The order of the low levels of two electrons on three charges 3/4 (isosceles triangle with apex angle 120°, R = 2 bohr)

Two electrons move in the continuum around fixed point charges: X(1) and X(3) are each a distance R from X(2), at an angle of 120°, where R = 2. In atomic units Ĥ = h₁ + h₂ + 1/r₁₂, with h = −∇²/2 − (3/4)/r_X(1) − (3/4)/r_X(2) − (3/4)/r_X(3). Energies omit the Coulomb energy among the centres, 2·(9/16)/2 + (9/16)/3.464 ≈ 0.725. The point group is C2v, with X(1) at (0, 1.73, −0.33), X(2) at (0, 0, 0.67) and X(3) at (0, −1.73, −0.33). Levels are numbered 1¹A₁, 2¹A₁, … in each sector. How much of their order can be proved?

Bounds are rounded outwards (lower ones down, upper ones up). Gaps come from the printed numbers.

The states of h below −0.119 are counted by the eigenvalues above 1 of its Birman–Schwinger kernel. Expanding that in 1518 Sturmians, with a bound on the rest, shows that eigenvalue number 31 is at most 0.966, so there are only 30: 13×a₁ + 7×b₂ + 7×b₁ + 3×a₂. Gaussian orbitals |i⟩ approximate those, and 6×a₁ + 3×b₂ + a₂ + 3×b₁ more allow for correlation. Bounds on their residuals prove h ≥ Σ eᵢ|i⟩⟨i| − 0.119(1 − P), where P projects on all 43. These are the main ones used below, with their radius about the centre of charge, their mean inverse distance from each kind of centre (which shows where they sit) and their e:

orbital | √⟨r²⟩ | ⟨1/r_X(1)⟩ | ⟨1/r_X(2)⟩ | e
1a₁ | 1.78 | 0.57 | 0.83 | −1.0385
1b₂ | 2.54 | 0.63 | 0.46 | −0.7088
2a₁ | 2.96 | 0.40 | 0.52 | −0.5282
1b₁ | 3.29 | 0.33 | 0.38 | −0.4730
3a₁ | 4.4 | 0.29 | 0.37 | −0.4004

Without repulsion a configuration has its bare energy, the sum of its e. A state with an electron outside P is only known to lie above −1.0385 − 0.119 = −1.1575, a ceiling on every bound from these orbitals. Bazley's projection restores part of the repulsion: by Cauchy–Schwarz, 1/r₁₂ is at least the operator that is (Q r₁₂ Q)⁻¹ on a set Q of configurations and 0 elsewhere, so that replacement lowers every level. Here Q holds all 1849 products, and the true Ĥ in the same space gives upper bounds (12 s). Each gap is relative to the level's distance below the one-electron ion at −1.038.

level | leading configuration (uncertified) | its bare energy | lower | upper | gap
1¹A₁ | (1a₁)² 89% | −1.0385 − 1.0385 = −2.0770 | −1.602 | −1.588 | 2.5%
1³B₂ | 1a₁ 1b₂ 96% | −1.0385 − 0.7088 = −1.7473 | −1.430 | −1.425 | 1.3%
1¹B₂ | 1a₁ 1b₂ 79% | −1.0385 − 0.7088 = −1.7473 | −1.300 | −1.286 | 5.6%
1³A₁ | 1a₁ 2a₁ 88% | −1.0385 − 0.5282 = −1.5667 | −1.265 | −1.260 | 2.3%
1³B₁ | 1a₁ 1b₁ 86% | −1.0385 − 0.4730 = −1.5115 | −1.231 | −1.227 | 2.1%
2¹A₁ | 1a₁ 2a₁ 62% | −1.0385 − 0.5282 = −1.5667 | −1.217 | −1.209 | 4.7%
2³A₁ | 1a₁ 3a₁ 80% | −1.0385 − 0.4004 = −1.4389 | −1.210 | −1.206 | 2.4%
1¹B₁ | 1a₁ 1b₁ 68% | −1.0385 − 0.4730 = −1.5115 | −1.204 | −1.199 | 3.1%
3¹A₁ | 1a₁ 3a₁ 55% | −1.0385 − 0.4004 = −1.4389 | −1.189 | −1.184 | 3.4%

The same calculation puts every other level at −1.158 or above, so exactly 5·1 + 4·3 = 17 states lie lower, counting each level's spin and spatial degeneracy. The proved order is 1¹A₁ < 1³B₂ < 1¹B₂ < 1³A₁ < 1³B₁ < {2¹A₁, 2³A₁} < 1¹B₁ < 3¹A₁, with overlapping enclosures in braces. Repulsion puts 2³A₁ below 1¹B₁, although 1a₁ 3a₁ starts 0.0726 above 1a₁ 1b₁.

Separate Temple–Lehmann bounds with correlated Gaussians narrow 1¹A₁ to [−1.59054086, −1.59053853], 1³B₂ to [−1.42571135, −1.42570746], 1¹B₂ to [−1.2886705, −1.2886524], 1³A₁ to [−1.26182, −1.26158] and 2³A₁ to [−1.20777, −1.20738]. That sharpens the order to 1¹A₁ < 1³B₂ < 1¹B₂ < 1³A₁ < 1³B₁ < 2¹A₁ < 2³A₁ < 1¹B₁ < 3¹A₁.

Where one configuration makes up at least half of both a triplet and a singlet of the same symmetry, the best of these enclosures test Hund's rule. The means are those of the pure configuration in each spin:

configuration | levels | ⟨r₁₂⟩ | ⟨1/r₁₂⟩ | singlet − triplet | lower level
1a₁ 1b₂ | 1³B₂, 1¹B₂ | 3.35, 2.35 | 0.343, 0.562 | [0.13703696, 0.13705895] | triplet
1a₁ 2a₁ | 1³A₁, 2¹A₁ | 3.45, 2.91 | 0.338, 0.472 | [0.04458, 0.05282] | triplet
1a₁ 1b₁ | 1³B₁, 1¹B₁ | 3.67, 3.24 | 0.318, 0.400 | [0.023, 0.032] | triplet
1a₁ 3a₁ | 2³A₁, 3¹A₁ | 4.39, 4.24 | 0.268, 0.338 | [0.01838, 0.02377] | triplet